Lower bounds from smaller clusters, for charges (−2, +5, −1, −1, −1) of masses (10, 5, 1, 1, 1)

Five point charges move in continuous three-dimensional space, with H = Σ pᵢ²/2mᵢ + Σᵢ<ⱼ qᵢqⱼ/rᵢⱼ and ħ = 1. Particles 1 to 5 have charges −2, +5, −1, −1, −1 and masses 10, 5, 1, 1, 1. E is the bottom of the spectrum, at zero total momentum. No exclusion principle is imposed, as if identical particles were bosons or all had different internal states. Labels such as 12 name groups of particles. Bound E by splitting H.

Bounds are rounded outwards (lower ones down, upper ones up). Gaps, and percentages of them, come from the printed numbers.

If H is split into pieces, E is at least the sum of their ground energies. An attraction −g/r with kinetic energy νk²/2, where the momentum k is conjugate to the separation, has the ground energy −g²/(2ν). An isolated pair has ν = 1/mᵢ + 1/mⱼ:
attracting pairs | g | ν | energy alone
12 | 10 | 0.3 | −500/3
23, 24, 25 | 5 | 1.2 | −10.42

Drop the repulsions (13, 14, 15, 34, 35, 45) and divide each particle's kinetic energy equally among its attractions. Rounded down, the pairs get ν₁₂ = 0.15; ν₂₃ = ν₂₄ = ν₂₅ = 1.05, so E ≥ −½[100/0.15 + 3 × 25/1.05] ≥ −369.05. Better, particle 2 gives all to 12. Then ν₁₂ = 0.3; ν₂₃ = ν₂₄ = ν₂₅ = 1, and E ≥ −½[100/0.3 + 3 × 25/1] ≥ −204.17.

At zero total momentum p₁ can be eliminated, and any combination Σcₙpₙ with cⱼ − cᵢ = 1 (and c₁ = 0) is conjugate to the separation of i and j. A semidefinite program picks
k₁₂ = p₂ + 0.379p₃ + 0.379p₄ + 0.379p₅, ν₁₂ = 0.299
k₂₃ = −0.012p₂ + 0.988p₃ + 0.026p₄ + 0.026p₅, ν₂₃ = 1.08
k₂₄ = −0.012p₂ + 0.026p₃ + 0.988p₄ + 0.026p₅, ν₂₄ = 1.08
k₂₅ = −0.012p₂ + 0.026p₃ + 0.026p₄ + 0.988p₅, ν₂₅ = 1.08
To three decimals, Σνk² is 0.299p₂² + 1.099p₃² + 1.099p₄² + 1.099p₅² + 0.2p₂·p₃ + 0.2p₂·p₄ + 0.2p₂·p₅ + 0.198p₃·p₄ + 0.198p₃·p₅ + 0.198p₄·p₅, and twice the kinetic energy is 0.3p₂² + 1.1p₃² + 1.1p₄² + 1.1p₅² + 0.2p₂·p₃ + 0.2p₂·p₄ + 0.2p₂·p₅ + 0.2p₃·p₄ + 0.2p₃·p₅ + 0.2p₄·p₅. Unrounded, the latter minus the former is positive semidefinite. So E ≥ −½[100/0.299 + 3 × 25/1.08] ≥ −201.95.

A triple can also keep part of a repulsion. Each takes a positive part of the kinetic form, which fixes its three ν (rounded here, with their shares of the isolated values; the rest of each is spent in triples that lack that pair). Its energy is at least inf (hφ)/φ for its Hamiltonian h and any φ > 0 (Barta). Here log φ is a polynomial of 255 terms in compactified distances, and Bernstein expansions verify the infimum. With optimized shares:
123 (and likewise 124, 125): potential −(10/3)/r₁₂ − 2.05/r₂₃ + 2/r₁₃, with ν₁₂ = 0.09999 (33%), ν₂₃ = 0.10230 (8.5%), ν₁₃ = 0.04509 (4.1%). Its pair 12 alone would have −55.56, and the triple is above −55.721.
234 (and likewise 235, 245): potential −1.475/r₂₃ − 1.475/r₂₄ + 1/r₃₄, with ν₂₃ = 0.5139 (43%), ν₂₄ = 0.5139 (43%), ν₃₄ = 0.8545 (43%). Its pair 23 alone would have −2.117, and the triple is above −2.724.
So E ≥ −3 × 55.721 − 3 × 2.724 ≥ −175.34.

From above, 300 correlated Gaussians give E ≤ −174.73, in ball arithmetic. Relative to that energy:
pieces | E ≥ | gap | seconds
pairs, equal shares | −369.05 | 111% | –
pairs, tuned shares | −204.17 | 17% | –
pairs, mixed momenta | −201.95 | 16% | 0.04
triples | −175.34 | 0.35% | 65
Thus −175.34 ≤ E ≤ −174.73, from the row for triples. Triples close 98% of the gap that pairs leave.

The rest is uncertified. The triples' own trial energies add up to −174.91, so up to about 70% of their gap comes from bounding them, and the rest from the splitting. With the repulsions dropped, the best triples would give about −201. In the Gaussian state the repulsion is 13.2 (13, 14, 15) and 3.78 (34, 35, 45), or 62% of the pairs' gap of 27.22. Each triple's mean in that state exceeds its bound. The last column is the loss, relative to |E|, of the best splitting without that triple and its copies.
triple | mean | excess, over all copies | loss without it
123 (×3) | −55.567 | 0.462 | 11%
234 (×3) | −2.678 | 0.138 | 2.5%

The relaxations' optimal ⟨1/r⟩, beside the Gaussian state's:
pairs | coupling | pairs' optimum | triples' optimum | Gaussians
12 | −10 | 33.4 | 33 | 33.3
13, 14, 15 | +2 | dropped | 2.2 | 2.20
23, 24, 25 | −5 | 4.63 | 2.2 | 2.21
34, 35, 45 | +1 | dropped | 1.2 | 1.26